Closed-form bounds for a C₁₄H₁₂ hydrocarbon with two hexagons in the Hubbard model

The molecule is C₁₄H₁₂, with the SMILES C=C1C=CC2=C(C=CC(=C)C2=C)C1=C. Its 14 carbons, numbered in that order, have one π orbital each, and the 15 bonds are 1–2–…–10, 11–12, 13–14, 2–13, 5–11, 6–13 and 9–11. The Hamiltonian is H = −t Σ hᵢⱼ + U Σ nᵢ↑nᵢ↓, where hᵢⱼ = Σσ (c†ᵢσ cⱼσ + h.c.) hops along a bond. Here t = 1 and U = 2.4, so energies are in units of t.

We bracket E₀, the lowest energy of this finite lattice model with 14 π electrons, from the bond graph and its spectrum. Working figures are rounded, while bounds come from interval arithmetic.

Bounds are rounded outwards (lower ones down, upper ones up), and working figures to the nearest. Gaps and percentages come from the printed bounds, and a percentage after “at least” is rounded down.

The graph is bipartite, with the seven atoms 1, 3, 5, 7, 9, 12 and 13 on one sublattice and seven on the other, so by Lieb's theorem the ground state has spin 0. Its adjacency matrix A has no zero eigenvalues, and the eigenvalues are ±x, where y = x² solves y⁷ − 15y⁶ + 83y⁵ − 215y⁴ + 272y³ − 155y² + 30y − 1 = 0. So x = 2.4422, 1.9607, 1.4647, 1.3116, 1, 0.5325 and 0.2041. Dropping the repulsion gives E₀ ≥ −2Σx ≥ −17.832.

At half filling the repulsion equals 1.2Σ(nᵢ − 1)². Shared equally among each atom's bonds, it leaves 15 dimers, whose lowest states are singlets at w/2 − √(w²/4 + 4), with w the mean of 2.4/degree over the two ends.

degrees | bonds | w | energy ≥
1 and 3 | 4 | 8/5 | −1.3541
2 and 2 | 2 | 6/5 | −1.4881
2 and 3 | 4 | 1 | −1.5616
3 and 3 | 5 | 4/5 | −1.6397

These add up to −22.8375, worse than dropping the repulsion. Give each atom all of its repulsion and half of each hop. Its d neighbours act as one orbital with hopping √d/2, so that star's lowest energy is 0.6 − √(0.36 + d). With four of degree 1, four of degree 2 and six of degree 3, E₀ ≥ −4×0.5662 − 4×0.9363 − 6×1.2331 = −13.4086.

Langer and Mattis's bound splits H − 8.4 by spin, into two copies of Tσ + 0.6Σsᵢ(nᵢσ − ½), where Tσ is one spin's hopping and sᵢ = 2nᵢ,−σ − 1 = ±1 is conserved. With s the diagonal matrix of those signs, each is at least −½tr√(A² + 0.36 − 0.6(As + sA)). Changing sign on one sublattice reverses only the last term, so by concavity it can be dropped:
E₀ ≥ 8.4 − tr√(A² + 0.36) ≈ 8.4 − 2(2.5148 + 2.0504 + 1.5828 + 1.4423 + 1.1662 + 0.8022 + 0.6338) = −11.9850, and the certified bound is E₀ ≥ −11.986.

For upper bounds, let the two spins fill the negative levels of −A with opposite staggered potentials ±Δ. At Δ = 0.6, with ω = √(x² + Δ²), each eigenvalue ±x contributes −x²/ω to the hopping energy and Δ/ω to the total staggered moment.

x | eigenvalues | ω | x²/ω | Δ/ω
2.4422 | 2 | 2.5148 | 2.3717 | 0.2386
1.9607 | 2 | 2.0504 | 1.8749 | 0.2926
1.4647 | 2 | 1.5828 | 1.3554 | 0.3791
1.3116 | 2 | 1.4423 | 1.1927 | 0.4160
1.0000 | 2 | 1.1662 | 0.8575 | 0.5145
0.5325 | 2 | 0.8022 | 0.3535 | 0.7479
0.2041 | 2 | 0.6338 | 0.0657 | 0.9467

The hopping energy is −16.1428, and the moment per atom is m = 0.50506. Each atom's double occupancy is (1 − mᵢ²)/4, and uneven moments only lower the total, so this spin-density wave's repulsion is at most 8.4(1 − m²) ≈ 6.2573, and E₀ ≤ −9.885. A self-consistent unrestricted determinant reaches −10.030, with |n↑ − n↓| = 0.74 (1, 10), 0.72 (12, 14), 0.46 (3, 8), 0.44 (4, 7), 0.37 (11, 13), 0.36 (2, 9) and 0.35 (5, 6) on the atoms in brackets.

The free determinant Φ can also be mixed with Σ(nᵢ↑ − ½)(nᵢ↓ − ½)Φ. Φ's bond orders pᵢⱼ = (sign A)ᵢⱼ are 0.779 (1–2), 0.471 (2–3), 0.386 (2–13), 0.775 (3–4), 0.509 (4–5), 0.625 (5–6), 0.424 (5–11) and 0.801 (11–12) up to symmetry. Before rounding, they have Σp⁴ = 2.953 over all pairs and Σp³ = 3.889 over bonds. By Wick's theorem the new state has norm² v = (14 + 2×2.953)/16 = 1.244, and lies (17.832 + 2×3.889)/(4v) = 5.147 above Φ. This two-state mixture has about −9.432 + 2.5735 − √(2.5735² + 5.76v), and gives E₀ ≤ −10.571.

With the two-state mixture, −11.986 ≤ E₀ ≤ −10.571, a gap of 13% of that state's binding energy from separate atoms. A matrix-product state of bond dimension 200 reaches −11.121, so at least 38% of that gap is on the upper side. Redoing the closed-form constructions at other U, with Δ retuned (to 0, the free determinant, for U ≤ 1), gives:

U | E₀ ≥ | ≤ spin-density wave | ≤ two-state mixture | gap to the best of these
0.5 | −16.234 | −16.081 | −16.141 | 0.58%
1 | −14.890 | −14.331 | −14.563 | 2.2%
2 | −12.713 | −10.995 | −11.664 | 9.0%
4 | −9.662 | −6.793 | −6.409 | 42%
8 | −6.289 | −3.649 | 3.455 | 72%
16 | −3.549 | −1.862 | 22.711 | 91%